27 free fermions in a polyomino of 13 squares

· A · · · ·
· B C · · ·
· D · E · ·
F G H I J K
· L M · · ·

A to M are unit squares. Spinless fermions fill the lowest 27 levels λₙ of the continuum −∇² in their union, which has hard walls. Bound each level and the total energy. What would spin change?

Bounds are rounded outwards (lower ones down, upper ones up). Gaps and percentages come from the printed bounds.

With area 13, the Li–Yau bound on the sum is 2π×27²/13 ≥ 352.3. Cutting the region into rectangles, and freeing each side that isn't entirely wall, lowers every level. A rectangle's levels are π² times the sum of (half-waves/length)² along x and y:

piece | size | hard on | levels/π²
AB | 1×2 | left, top | (1/2)² + (1/4)² = 5/16; (1/2)² + (3/4)² = 13/16; (1/2)² + (5/4)² = 29/16; (3/2)² + (1/4)² = 37/16; (3/2)² + (3/4)² = 45/16; too high: (1/2)² + (7/4)² = 53/16
C | 1×1 | right, bottom, top | (1/2)² + 1 = 5/4; too high: (3/2)² + 1 = 13/4
D | 1×1 | left, right | 1 + 0 = 1; 1 + 1 = 2; too high: 2² + 0 = 4
E | 1×1 | left, right, top | 1 + (1/2)² = 5/4; too high: 1 + (3/2)² = 13/4
F | 1×1 | left, bottom, top | (1/2)² + 1 = 5/4; too high: (3/2)² + 1 = 13/4
GHLM | 2×2 | bottom | 0 + (1/4)² = 1/16; (1/2)² + (1/4)² = 5/16; 0 + (3/4)² = 9/16; (1/2)² + (3/4)² = 13/16; 1 + (1/4)² = 17/16; 0 + (5/4)² = 25/16; 1 + (3/4)² = 25/16; (1/2)² + (5/4)² = 29/16; (3/2)² + (1/4)² = 37/16; 1 + (5/4)² = 41/16; (3/2)² + (3/4)² = 45/16; too high: 0 + (7/4)² = 49/16
I | 1×1 | bottom | 0 + (1/2)² = 1/4; 1 + (1/2)² = 5/4; 0 + (3/2)² = 9/4; too high: 1 + (3/2)² = 13/4
JK | 2×1 | right, bottom, top | (1/4)² + 1 = 17/16; (3/4)² + 1 = 25/16; (5/4)² + 1 = 41/16; too high: (1/4)² + 2² = 65/16

Hard partitions raise every level:

piece | size | levels/π²
ABD | 1×3 | 1 + (1/3)² = 10/9; 1 + (2/3)² = 13/9; 1 + 1 = 2; 1 + (4/3)² = 25/9; 1 + (5/3)² = 34/9; 2² + (1/3)² = 37/9; 2² + (2/3)² = 40/9; too high: 1 + 2² = 5
C, F | 1×1 | 1 + 1 = 2; too high: 1 + 2² = 5
EI | 1×2 | 1 + (1/2)² = 5/4; 1 + 1 = 2; 1 + (3/2)² = 13/4; 2² + (1/2)² = 17/4; too high: 1 + 2² = 5
GHLM | 2×2 | (1/2)² + (1/2)² = 1/2; (1/2)² + 1 = 5/4; 1 + (1/2)² = 5/4; 1 + 1 = 2; (1/2)² + (3/2)² = 5/2; (3/2)² + (1/2)² = 5/2; 1 + (3/2)² = 13/4; (3/2)² + 1 = 13/4; (1/2)² + 2² = 17/4; 2² + (1/2)² = 17/4; too high: (3/2)² + (3/2)² = 9/2
JK | 2×1 | (1/2)² + 1 = 5/4; 1 + 1 = 2; (3/2)² + 1 = 13/4; (1/2)² + 2² = 17/4; too high: 1 + 2² = 5

Crouzeix–Raviart levels μₙ on triangles of diameter at most h give 1/λₙ ≤ 1/μₙ + (0.1893h)² (Liu). This proves λ₃₁ ≥ 42.3, which lets the Lehmann–Goerisch method turn 30 piecewise polynomial Ritz functions into lower bounds. Level by level, there are four lower bounds and two upper ones:

n | ≥ cut | ≥ enclosing 6×5 box | ≥ Liu | ≥ Lehmann | ≤ Ritz | ≤ partitioned
1 | 0.61 | 0.66 | 4.11 | 4.1533 | 4.1535 | 4.94
2 | 2.46 | 1.49 | 7.64 | 7.7479 | 7.7480 | 10.97
3 | 3.08 | 1.85 | 8.00 | 8.1011 | 8.1013 | 12.34
4 | 3.08 | 2.67 | 8.82 | 8.9158 | 8.9159 | 12.34
5 | 5.55 | 2.86 | 10.89 | 10.9792 | 10.9793 | 12.34
6 | 8.01 | 3.82 | 12.04 | 12.1234 | 12.1235 | 12.34
7 | 8.01 | 4.04 | 13.11 | 13.2068 | 13.2069 | 14.26
8 | 9.86 | 4.64 | 14.54 | 14.6697 | 14.6698 | 19.74
9 | 10.48 | 4.78 | 14.93 | 15.0376 | 15.0377 | 19.74
10 | 10.48 | 5.96 | 15.94 | 16.0543 | 16.0544 | 19.74
11 | 12.33 | 6.02 | 16.26 | 16.3918 | 16.3919 | 19.74
12 | 12.33 | 6.59 | 17.50 | 17.6452 | 17.6454 | 19.74
13 | 12.33 | 7.24 | 19.60 | 19.7392 | 19.7393 | 19.74
14 | 12.33 | 7.41 | 20.93 | 21.1262 | 21.1264 | 24.68
15 | 15.42 | 7.93 | 21.76 | 22.0221 | 22.0222 | 24.68
16 | 15.42 | 8.43 | 24.36 | 24.6637 | 24.6639 | 27.42
17 | 15.42 | 8.78 | 25.02 | 25.3178 | 25.3181 | 32.08
18 | 17.88 | 10.14 | 27.64 | 28.0240 | 28.0244 | 32.08
19 | 17.88 | 10.26 | 28.42 | 28.7655 | 28.7658 | 32.08
20 | 19.73 | 10.40 | 28.48 | 28.8961 | 28.8964 | 32.08
21 | 22.20 | 10.70 | 29.26 | 29.6910 | 29.6914 | 37.29
22 | 22.82 | 10.96 | 30.91 | 31.3494 | 31.3500 | 40.58
23 | 22.82 | 11.44 | 33.56 | 34.0555 | 34.0567 | 41.95
24 | 25.29 | 12.33 | 34.61 | 35.2216 | 35.2234 | 41.95
25 | 25.29 | 13.17 | 36.93 | 37.7331 | 37.7366 | 41.95
26 | 27.75 | 13.42 | 38.02 | 38.8117 | 38.8164 | 41.95
27 | 27.75 | 13.82 | 39.11 | 39.9581 | 39.9656 | 43.87

Below, bracketing sums the cut and partitioned columns, and the finer Liu row and the last row sum theirs. The other rows are separate runs. Rows with a polynomial degree use Lehmann–Goerisch and Ritz, on meshes that are plain or graded towards the re-entrant corners. Liu's totals are compared with the last upper bound.

method | size | total ≥ | total ≤ | gap/upper | time
bracketing | 8 and 6 pieces | 386 | 693 | 44% | –
Liu, h = 0.35 | 572 edges | 496.1 | – | 16% | 0.1 s
Liu, h = 0.088 | 9776 edges | 582.3 | – | 1.4% | 2.5 s
degree 2 | 157 functions | no bound, as Ritz value 30 is 46.54 | 630.4 | – | 20 ms
degree 3 | 391 functions | 535 | 594 | 9.9% | 70 ms
degree 3, graded | 1207 functions | 565 | 592 | 4.6% | 0.2 s
degree 5, graded | 5811 functions | 590.401 | 590.425 | 0.0041% | 1.3 s

With spin ½, the 27 particles can share orbitals.

up, down | lower | upper | share of the polarized energy
26, 1 | 554.59 | 554.62 | 94%
25, 2 | 523.53 | 523.55 | 89%
24, 3 | 493.90 | 493.91 | 84%
23, 4 | 467.59 | 467.61 | 79%
22, 5 | 444.51 | 444.53 | 75%
21, 6 | 425.29 | 425.30 | 72%
20, 7 | 408.80 | 408.82 | 69%
19, 8 | 394.58 | 394.59 | 67%
18, 9 | 380.85 | 380.86 | 65%
17, 10 | 368.88 | 368.89 | 62%
16, 11 | 359.95 | 359.97 | 61%
15, 12 | 352.93 | 352.95 | 60%
14, 13 | 350.65 | 350.67 | 59%